A one-dimensional cluster ABCD with contact forces

The real line holds one particle A of mass 1, one particle B of mass 3, one particle C of mass 3 and one particle D of mass 1. H = Σpᵢ²/2mᵢ + Σgᵢⱼδ(xᵢ − xⱼ) over six pairs (ħ = 1), where g(AB) = −2, g(AC) = −1, g(AD) = −1, g(BC) = −2, g(BD) = 0 and g(CD) = −3. Is ABCD stable, and where is the bottom E of its spectrum?

Decimal bounds, including those on the margin of stability, are rounded outwards (lower ones down, upper ones up). Percentages come from the printed bounds.

A pair of reduced mass μ has the cusp exp(−κ|x|), with κ = −μg: κ(AB) = 2 × 3/4 = 3/2, κ(AC) = 1 × 3/4 = 3/4, κ(AD) = 1 × 1/2 = 1/2, κ(BC) = 2 × 3/2 = 3, κ(BD) = 0 × 3/4 = 0 and κ(CD) = 3 × 3/4 = 9/4. So AB is bound at −½ × 3/2 × 2 = −3/2, AC is bound at −½ × 3/4 × 1 = −3/8, AD is bound at −½ × 1/2 × 1 = −1/4, BC is bound at −½ × 3 × 2 = −3 and CD is bound at −½ × 9/4 × 3 = −27/8.

Hall–Post: the internal kinetic energy is the sum of the pairs' relative ones with weights (mᵢ + mⱼ)/8, and each weight divides that pair's energy. That gives E ≥ −(3/2)/(1/2) − (3/8)/(1/2) − (1/4)/(1/4) − 3/(3/4) − (27/8)/(1/2) = −31/2 = −15.5000.

Barta: E is at least the least Hψ/ψ of any positive ψ. The product ψ of the six cusps cancels every δ, and decays in each gap at the rate a = Σκ of the pairs spanning it. With vᵢ = −∂ᵢ ln ψ/mᵢ, the twelve orderings up to reflection have
ordering | a | v | Hψ/ψ = −Σ½mv² | probability, rounded to sum to 1
ABCD | 11/4, 17/4, 11/4 | −11/4, −1/2, 1/2, 11/4 | −133/16 | 0.1740
ABDC | 11/4, 17/4, 6 | −11/4, −1/2, −7/4, 2 | −187/16 | 0.0798
ACBD | 11/4, 29/4, 11/4 | −11/4, −3/2, 3/2, 11/4 | −229/16 | 0.1020
ACDB | 11/4, 29/4, 9/2 | −11/4, −3/2, 11/4, 3/2 | −229/16 | 0.0623
ADBC | 11/4, 9/2, 6 | −11/4, −7/4, −1/2, 2 | −187/16 | 0.0753
ADCB | 11/4, 9/2, 9/2 | −11/4, −7/4, 0, 3/2 | −139/16 | 0.1004
BACD | 9/2, 17/4, 11/4 | −3/2, 1/4, 1/2, 11/4 | −121/16 | 0.1063
BADC | 9/2, 17/4, 6 | −3/2, 1/4, −7/4, 2 | −175/16 | 0.0488
BCAD | 9/2, 9/2, 11/4 | −3/2, 0, 7/4, 11/4 | −139/16 | 0.1004
BDAC | 9/2, 29/4, 6 | −3/2, −11/4, 5/4, 2 | −223/16 | 0.0286
CABD | 6, 29/4, 11/4 | −2, −5/4, 3/2, 11/4 | −223/16 | 0.0468
CBAD | 6, 9/2, 11/4 | −2, 1/2, 7/4, 11/4 | −187/16 | 0.0753
The least value, in ACBD and ACDB, proves E ≥ −229/16 = −14.3125. The probabilities go as 1/Πa, and averaging with their unrounded values gives E ≤ −158245/14896 ≤ −10.6233.

The v need not be a gradient. Squaring ∂ᵢ + mᵢvᵢ proves E ≥ −max Σ½mv² whenever the separation speeds of two neighbours, before and after their exchange, add up to at least −2g: 4 for AB, 2 for AC, 2 for AD, 4 for BC, 0 for BD and 6 for CD. The optimum rounds to this, with v reversed and negated in mirror images.
ordering | v | Σ½mv²
ABCD | −2.86, −0.78, 0.68, 3.19 | 10.78405
ABDC | −2.72, −0.49, −1.57, 1.92 | 10.8214
ACBD | −2.51, −1.25, 1.29, 2.38 | 10.82215
ACDB | −2.44, −1.28, 2.39, 1.3 | 10.82545
ADBC | −2.73, −1.56, −0.48, 1.92 | 10.81845
ADCB | −2.87, −2.27, 0.06, 1.66 | 10.8337
BACD | −1.76, 0.16, 0.57, 3.37 | 10.825
BADC | −1.65, 0.12, −1.2, 2 | 10.81095
BCAD | −1.73, 0.12, 1.71, 3.11 | 10.80905
BDAC | −1.34, −2.36, 0.96, 1.8 | 10.799
CABD | −1.78, −1.04, 1.35, 2.37 | 10.8356
CBAD | −1.85, 0.3, 1.91, 2.74 | 10.8466
In ABCD, for instance, AB has 2.08 + 1.92 = 4 with BACD, BC has 1.46 + 2.54 = 4 with ACBD and CD has 2.51 + 3.49 = 6 with ABDC. Hence E ≥ −10.8466.

For an upper bound, let the rate in a gap depend freely on the two groups that it separates: a = 2.7 for A–BCD, 4.7 for B–ACD, 5.9 for C–ABD, 2.9 for D–ABC, 4.6 for AB–CD, 6.9 for AC–BD and 4.7 for AD–BC.
ordering | probability | v | Σ½mv² | contacts Σga
ABCD | 0.1663 | −2.7, −19/30, 17/30, 2.9 | 8.933 | −5.4 − 9.2 − 8.7 = −23.3
ABDC | 0.0817 | −2.7, −19/30, −1.3, 59/30 | 10.89 | −5.4 − 17.7 = −23.1
ACBD | 0.1108 | −2.7, −1.4, 4/3, 2.9 | 13.46 | −2.7 − 13.8 = −16.5
ACDB | 0.0684 | −2.7, −1.4, 2.2, 47/30 | 12.69 | −2.7 − 20.7 = −23.4
ADBC | 0.0800 | −2.7, −2, −0.4, 59/30 | 11.69 | −2.7 − 11.8 = −14.5
ADCB | 0.1004 | −2.7, −2, 0, 47/30 | 9.327 | −2.7 − 14.1 − 9.4 = −26.2
BACD | 0.0955 | −47/30, 0.1, 17/30, 2.9 | 8.373 | −9.4 − 4.6 − 8.7 = −22.7
BADC | 0.0469 | −47/30, 0.1, −1.3, 59/30 | 10.33 | −9.4 − 4.6 − 17.7 = −31.7
BCAD | 0.0935 | −47/30, 0, 1.8, 2.9 | 9.507 | −9.4 − 4.7 − 2.9 = −17
BDAC | 0.0313 | −47/30, −2.2, 1, 59/30 | 12.40 | −6.9 − 5.9 = −12.8
CABD | 0.0507 | −59/30, −1, 4/3, 2.9 | 13.17 | −5.9 − 13.8 = −19.7
CBAD | 0.0745 | −59/30, 0.4, 1.8, 2.9 | 11.87 | −11.8 − 9.4 − 2.9 = −24.1
The unrounded entries give E ≤ −10.7014, and sums of 3, 8 and 24 such functions give −10.7122, −10.7417 and −10.7504 (0.98 s).

Against E ≤ −10.7504, relative gaps are 44% for Hall–Post, 33% for Barta and 0.63% for the unrounded v, whose bound is −10.8180 (30 ms). Uncertified, the optimum's multipliers (and the trial state) give probability 0.150 (0.159) to ABCD, 0.126 (0.117) to ACBD and 0.094 (0.099) to ADCB, the trial state's three likeliest orderings, while ⟨δ⟩ is 2.07 (2.07) for AB, 1.84 (1.85) for AC, 1.42 (1.42) for AD, 3.40 (3.38) for BC, 1.57 (1.65) for BD and 2.48 (2.45) for CD.

The same bound on the fragments gives thresholds of at least −6.5871 for A + BCD, at least −5.9658 for D + ABC, −39/8 for AB + CD, at least −4.5910 for B + ACD, −13/4 for AD + BC, at least −1.8611 for C + ABD and −3/8 for AC + BD. So ABCD is stable, by at least 4.1633, or about 39% of |E|.